Hydrogen in a spherical cavity with a harmonic potential and a Robin wall: Temple and Lehmann bounds

In atomic units, H = −½∇² − 1/r + 0.125r² acts in the 3D continuum region r < 3, with ∂ψ/∂r = −½ψ at r = 3. Enclose E, the lowest level with ℓ = 1. Levels are counted within that sector.

Bounds, including intermediate ones, are rounded outwards (lower ones down, upper ones up). Gaps and percentages come from the printed numbers.

If E < ρ ≤ E₂, the second level, then (H − E)(H − ρ) ≥ 0. That gives Temple's E ≥ ⟨H⟩ − variance/(ρ − ⟨H⟩) whenever ⟨H⟩ < ρ. A polynomial with one node whose local energy Hψ/ψ is proved to exceed 1.89 shows that E₂ does too. Rounding down, take ρ = 1.8.

Put r = 3x and write the radial function as r f(x). On 0 < x < 1,
  Hf = [−4x f″ − 16f′ − (24 − 81x³)f]/(72x).
The measure is x⁴ dx, and f needs f′(1) = −(5/2)f(1). The first three basis functions are
  f₁ = 7 − 5x,  Hf₁ = −(11/9)/x + 5/3 + (63/8)x² − (45/8)x³
  f₂ = 9x − 7x²,  Hf₂ = −2/x + 8/9 + (7/3)x + (81/8)x³ − (63/8)x⁴
  f₃ = 11x² − 9x³,  Hf₃ = −55/9 + (16/3)x + 3x² + (99/8)x⁴ − (81/8)x⁵
i, j | ⟨fᵢ, fⱼ⟩ | ⟨fᵢ, Hfⱼ⟩ | ⟨Hfᵢ, Hfⱼ⟩
1, 1 | 179/105 | 341/288 | 1323065/1197504
1, 2 | 81/56 | 9557/8640 | 1940671/1596672
2, 2 | 319/252 | 2173/1980 | 74056967/51891840
1, 3 | 5/4 | 42703/41580 | 5995181/4717440
2, 3 | 403/360 | 117671/110880 | ≈1.55848499
3, 3 | 499/495 | 69491/65520 | 46286671/25945920

Alone, f₁ has ⟨H⟩ = 11935/17184 ≈ 0.6945 and variance 0.16571. Subtracting 0.16571/1.1055 ≈ 0.1499 gives E ≥ 0.544.
The 2×2 secular equation ε² − 2.57945ε + 1.15262 ≈ 0 has roots 0.57505 and 2.0045 (rounded up), so E ≤ 0.57505. Lehmann's vector, which maximizes the Temple bound, is near
  f = 3f₁ − 2f₂ = 21 − 33x + 14x²,
  Hf = (1/3)/x + 29/9 − (14/3)x + (189/8)x² − (297/8)x³ + (63/4)x⁴,
with ⟨H⟩ = 196539/338096 ≈ 0.581311 and variance 0.011960. Subtracting 0.011960/1.2187 ≈ 0.009814 gives E ≥ 0.57149.
The 3×3 secular equation ε³ − 7.17084ε² + 12.7088ε − 5.11723 ≈ 0 has roots 0.57325, 1.9005 and 4.6972 (rounded up), so E ≤ 0.57325. Lehmann's vector is near
  f = 7f₁ − 6f₂ + f₃ = 49 − 89x + 53x² − 9x³,
  Hf = (31/9)/x + 2/9 − (26/3)x + (465/8)x² − (801/8)x³ + (477/8)x⁴ − (81/8)x⁵,
with ⟨H⟩ ≈ 0.57691 and variance 0.005623. Subtracting 0.005623/1.223 ≈ 0.00460 gives E ≥ 0.57231.

More polynomials close the gap, which is given relative to Δ = E₂ − E ≈ 1.32:
functions | Ritz upper | Temple with Ritz's vector | Lehmann lower | gap/Δ | seconds
1 | 0.70 | 0.54 | 0.54 | 0.12 | 0.002
2 | 0.5751 | 0.5670 | 0.5718 | 0.0025 | 0.002
3 | 0.57325 | 0.57179 | 0.57231 | 7.1e-4 | 0.003
4 | 0.57308 | 0.57280 | 0.57288 | 1.5e-4 | 0.006
6 | 0.5730533 | 0.5730519 | 0.5730522 | 8.3e-7 | 0.008
8 | 0.5730532201 | 0.5730532169 | 0.5730532178 | 1.7e-9 | 0.01

At ρ = 1.8, raising the lower bound from 0.57231 to 0.5730532178 closes 79% of the 3-function gap.

Local-energy bounds on the same level as the outer wall moves:
outer wall's r | lower | upper
2.1 | 0.5189 | 0.5190
2.7 | 0.5348 | 0.5349
3 | 0.5730 | 0.5731
3.9 | 0.6618 | 0.6619
Enlarging the cavity from 2.1 to 2.7 raises the level, which couldn't happen with ψ = 0 on that wall.